Spin-polarized electrons in the n = 1 Landau level at ν = 1/9 with finite-thickness Coulomb repulsion: bounds in the thermodynamic limit

Spin-polarized electrons are restricted to the n = 1 Landau level of the infinite plane, at filling ν = 1/9. In units of the magnetic length ℓ and e²/ℓ, the potential's Fourier transform is 2πf(q)/q with f = (8 + (9/2) q + (3/4) q²)/[8(1 + (1/2) q)³], the level's form factor is F(q) exp(−q²/4) with F = 1 − (1/2) q², and a uniform background cancels the q = 0 term. Bound e, the least energy per particle of a translation-invariant state.

Bounds are rounded outwards (lower ones down, upper ones up). Gaps come from the printed numbers.

A full level has the exchange energy −X, with X = ½∫ f F² exp(−q²/2) dq ≈ 0.281937 (rounded up), and uniform Hartree–Fock has e₀ = −νX ≈ −0.03133. Fourier components b_G of the local filling add Σ b_G² U(G)/(2ν), where U is the direct minus the exchange potential. These periodic states (the crystals are triangular), averaged over translations, bound e from above. Each shows its first shells with |b_G| > 0.002, with U at the unrounded G, and r collects the other shells and the rounding.
Stripes of wave number 0.95, G ≈ 0.95, 1.90, 2.85: e₀ + (9/2)·[2·0.109²·(−0.372) + 2·0.102²·(−0.387) + 2·0.092²·(−0.340) + r] ≤ −0.161, with r ≈ −0.0063.
Electron crystal, G ≈ 0.90, 1.56, 1.80: e₀ + (9/2)·[6·0.091²·(−0.342) + 6·0.061²·(−0.417) + 6·0.050²·(−0.395) + r] ≤ −0.19492, with r ≈ −0.004128.
Two-electron bubbles, G ≈ 0.63, 1.10, 1.27: e₀ + (9/2)·[6·0.090²·(−0.014) + 6·0.057²·(−0.420) + 6·0.044²·(−0.434) + r] ≤ −0.122, with r ≈ −0.0063.
Three-electron bubbles, G ≈ 0.52, 0.90, 1.04: e₀ + (9/2)·[6·0.090²·0.305 + 6·0.057²·(−0.342) + 6·0.043²·(−0.405) + r] ≤ −0.043, with r ≈ −0.0064.

The pair projector on relative angular momentum m has the Fourier transform 4π L_m(q²) exp(−q²/2), with Laguerre's L_m. A positive-definite interaction costs at least its Hartree energy less its self-energy, which for that projector is ν − (−1)^m per particle. Pairs with even m don't occur, so their energies can be changed freely, and the others can be lowered. So add any pair energies w_m with w_m ≤ 0 for odd m and P(q) = f F² + 2q Σ w_m L_m(q²) ≥ 0 for q ≥ 0. Then e ≥ −X − (8/9) Σ_even w_m + (10/9) Σ_odd w_m.
With w₀, …, w₄ = −0.079, −0.039, −0.044, −0.015, 0, Σ w_m L_m(x) = −0.177 + 0.172 x − 0.089 x²/2! + 0.015 x³/3!, at x = q². An exact root count shows P ≥ 0, with local minima of 0.00073 at q ≈ 1.20 and 0.00016 at q ≈ 2.68. So e ≥ −0.281937 + (−8/9)·(−0.123) + (10/9)·(−0.054) ≥ −0.23261.
With w₀, …, w₈ = −0.1553, −0.0891, −0.0852, −0.0448, −0.0232, −0.0121, −0.0052, −0.002, 0.0001, Σ w_m L_m(x) = −0.4168 + 0.5916 x − 0.597 x²/2! + 0.427 x³/3! − 0.2247 x⁴/4! + 0.0797 x⁵/5! − 0.0164 x⁶/6! + 0.0012 x⁷/7! + 0.0001 x⁸/8!, at x = q². An exact root count shows P ≥ 0, with local minima of 7.0×10⁻⁵ at q ≈ 0.99, 0.0016 at q ≈ 1.97, 0.0083 at q ≈ 3.06 and 2.6 at q ≈ 4.33. So e ≥ −0.281937 + (−8/9)·(−0.2688) + (10/9)·(−0.148) ≥ −0.20745.

The table gives nearly the best such bound, with w_m to six places, as more m are used, so its rows are separate certificates that can beat the more coarsely rounded working above. It also describes the dual optimum (uncertified): the rings where P = 0, which carry all its structure factor, and its pairs per particle in each channel, which would be 2/9 without correlations.
m ≤ | e ≥ | gap | first rings, q | pairs, m = 1, 3, … | time
0 | −0.28194 | 53% | – | – | 40 ms
2 | −0.28194 | 53% | – | – | 0.1 s
4 | −0.23238 | 23% | 1.20, 2.67 | 0, 0 | 0.4 s
6 | −0.21468 | 12% | 1.06, 2.22, 3.60 | 0, 0, 0 | 0.2 s
8 | −0.20684 | 7.3% | 0.98, 1.97, 3.08 | 0, 0, 0, 0 | 0.3 s
12 | −0.20165 | 4.1% | 0.92, 1.73, 2.58 | 0, 0, 0, 0 | 0.3 s
20 | −0.20094 | 3.7% | 0.90, 1.66, 2.43 | 0, 0, 0, 0 | 0.6 s
32 | −0.20085 | 3.6% | 0.90, 1.64, 2.22 | 0, 0, 0, 0 | 1 s
So −0.20085 ≤ e ≤ −0.19492, with the lower bound from the row m ≤ 32, whose own certificate isn't printed. Gaps are shares of e₀ − (−0.19492) = 0.16359, and include the trial state's error.

Other fillings, with m ≤ 20:
ν | e ≥ | e ≤ | best state tried
1/6 | −0.22674 | −0.21540 | electron crystal
1/4 | −0.24681 | −0.22705 | electron crystal
1/3 | −0.25448 | −0.23018 | electron crystal
2/5 | −0.25868 | −0.23504 | two-electron bubbles
1/2 | −0.26423 | −0.24144 | two-electron bubbles